A semiclassical series with a proved remainder for a deep well in five dimensions

(a) A particle in five dimensions has H = −∇² + V with V = g²F² and F = r⁵ + r³ + r (ħ²/2m = 1). E₀ is its lowest energy with angular momentum ℓ = 2. Enclose E₀ for every g > 0.
(b) As in (a), with ℓ = 3.

Bounds are rounded outwards (lower ones down, upper ones up). Percentage gaps come from the rounded numbers as printed.

(a) Writing ψ = r²Yf(r), with Y a spherical harmonic, makes f a radial function in 9 dimensions, with ∇²f = f″ + 8f′/r and weight r⁸.

If exp(−∫W) decays, E₀ lies between the extremes of the local energy U = V + div W − W², where div W = W′ + 8W/r. With W = gF + W₁, U = g(div F − 2FW₁) + A, where A = div W₁ − W₁². F grows while the corrections stay bounded, so the decay is assured.

Here div F = 13r⁴ + 11r² + 9, which is 9 where F = 0. W₁ = r(13r² + 11)/(2(r² + r + 1)(r² − r + 1)) makes the bracket equal to that everywhere, and A = (13r⁶ + 58r⁴ + 319r² + 198)/(4(r² + r + 1)²(r² − r + 1)²). Now
  (r² − r + 1)²(r² + r + 1)²A = 13r⁶/4 + 29r⁴/2 + 319r²/4 + 99/2 ≥ 0
  (r² − r + 1)²(r² + r + 1)²(99/2 − A) = 99r⁸/2 + 383r⁶/4 + 134r⁴ + 77r²/4 ≥ 0
so 9g ≤ E₀ ≤ 9g + 99/2.

At three couplings, the last bounds on E₀ and their gap as a share of the energy itself are
g | lower | upper | numerical (uncertified) | gap
8 | 72 | 122 | 112 | 45%
32 | 288 | 338 | 334 | 15%
128 | 1152 | 1202 | 1201 | 4.2%

(b) Writing ψ = r³Yf(r), with Y a spherical harmonic, makes f a radial function in 11 dimensions, with ∇²f = f″ + 10f′/r and weight r¹⁰.

If exp(−∫W) decays, E₀ lies between the extremes of the local energy U = V + div W − W², where div W = W′ + 10W/r.

Here div F = 15r⁴ + 13r² + 11, which is 11 where F = 0. W₁ = r(15r² + 13)/(2(r² + r + 1)(r² − r + 1)) makes the bracket equal to that everywhere, and A = (45r⁶ + 122r⁴ + 455r² + 286)/(4(r² + r + 1)²(r² − r + 1)²). Now
  (r² − r + 1)²(r² + r + 1)²A = 45r⁶/4 + 61r⁴/2 + 455r²/4 + 143/2 ≥ 0
  (r² − r + 1)²(r² + r + 1)²(143/2 − A) = 143r⁸/2 + 527r⁶/4 + 184r⁴ + 117r²/4 ≥ 0
so 11g ≤ E₀ ≤ 11g + 143/2.

At three couplings, the last bounds on E₀ and their gap as a share of the energy itself are
g | lower | upper | numerical (uncertified) | gap
16 | 176 | 248 | 238 | 30%
64 | 704 | 776 | 773 | 9.3%
256 | 2816 | 2888 | 2887 | 2.5%